The mixture A₅BC in a one-dimensional trap, with contact forces

Five bosons A of mass 1, one particle B of mass 4 and one particle C of mass 3 move in ℝ, each with p²/2m + ½mx² (ħ = ω = 1). A pair at distance r has V = −0.25δ(r) for AA, V = −δ(r) for AB, V = −0.25δ(r) for AC and V = −0.25δ(r) for BC. E is the ground-state energy.

Bounds, including those on the pairs' levels, are rounded outwards (lower ones down, upper ones up). The gap and percentages come from the printed numbers.

The total mass is 5 + 4 + 3 = 12. Post's identity makes H − 1/2 a sum of pair terms ½wp² + ½kr² + V, with k = mm′/12 and w = (m + m′)²/(12mm′). For gδ(r) the lowest level is η√(wk), where 2Γ(¾ − η/2)/Γ(¼ − η/2) = −γ and γ = g/(w³k)^¼.
pair | number | k | w | √(wk) | γ | η | level ≥
AA | 10 | 1/12 | 1/3 | 0.1667 | −1.0607 | −0.4153 | −0.0693
AB | 5 | 1/3 | 25/48 | 0.4167 | −2.1466 | −2.2531 | −0.9389
AC | 5 | 1/4 | 4/9 | 0.3333 | −0.6495 | 0.0247 | 0.0082
BC | 1 | 1 | 49/144 | 0.5833 | −0.5611 | 0.1038 | 0.0605
So E ≥ 0.5 − 10 × 0.0693 − 5 × 0.9389 + 5 × 0.0082 + 0.0605 = −4.7860.

The internal kinetic energy of A₅ can be reshared, since any normalized mix of pᵢ − P/N, pⱼ − P′/N′ and two species' relative momentum is conjugate to r, with P and P′ their total momenta. A share s from N bosons of total mass M gives like pairs w = 4s/M, and n unlike pairs √w = Σ√(s(N − 1)²/Mn) + √((M + M′)²/12MM′n). A gives 0.33 (was 5/12) to AA, 0.58 (was 1/3) to AB and 0.09 (was 1/4) to AC (20 ms to optimize).
pair | w, rounded down | √(wk) | γ | η | level ≥
AA | 0.33 × 4/5 ≥ 0.26400 | 0.1483 | −1.263375 | −0.6800 | −0.1009
AB | [√(0.58 × 16/25) + √(27/400)]² ≥ 0.75528 | 0.50176 | −1.624424 | −1.23783 | −0.6211
AC | [√(0.09 × 16/25) + √(16/225)]² ≥ 0.25671 | 0.2533 | −0.9803 | −0.3194 | −0.0810
BC | 49/144 ≥ 0.34027 | 0.5833 | −0.5611 | 0.1038 | 0.0605
Now E ≥ 0.5 − 10 × 0.1009 − 5 × 0.6211 − 5 × 0.0810 + 0.0605 = −3.9590.

From above take exp(−½Σar²), with a = 0.23 for AA, 1.3 for AB, 0.48 for AC and 1.7 for BC. A pair has ⟨r²⟩ = (1/2)R and ⟨δ⟩ = 1/√(πR), where R is its resistance in a network of conductances a. Modes within A have stiffness 5 × 0.23 + 1 × 1.3 + 1 × 0.48 = 2.93. Energies are rounded up.
pair | R | (1/4)a(1/m + 1/m′) | (1/4)kR | ⟨V⟩ | all such pairs
AA | 2/2.93 ≈ 0.6826 | 0.1150 | 0.0143 | −0.1707 | −0.4140
AB | (4/5)/2.93 + 1/7.495 ≈ 0.4065 | 0.4063 | 0.0339 | −0.8849 | −2.2235
AC | (4/5)/2.93 + 1/3.7476 ≈ 0.5399 | 0.1600 | 0.0338 | −0.1919 | 0.0095
BC | 1/3.4528 ≈ 0.28962 | 0.2480 | 0.0725 | −0.2620 | 0.0585
With the centre of mass, E ≤ −2.0695.

So −3.9590 ≤ E ≤ −2.0695. The gap 1.8895 is 26% of the trial state's Σ|⟨V⟩| = 7.35, and resharing closed 30% of Post's. Gaussians of the unrounded widths overshoot the reshared levels by totals of 0.4119 for AA, 1.1732 for AB, 0.2089 for AC and 0.0437 for BC, leaving 0.0518 for the trial state's extra kinetic energy and rounding.

Changing only AB gives:
V for AB | A's share to AB | Post | reshared | upper
δ(r) | 0.2 | 2.206 | 2.321 | 3.982
−0.5δ(r) | 0.38 | −0.990 | −0.931 | −0.082
−2δ(r) | 0.764 | −19.264 | −12.877 | −7.545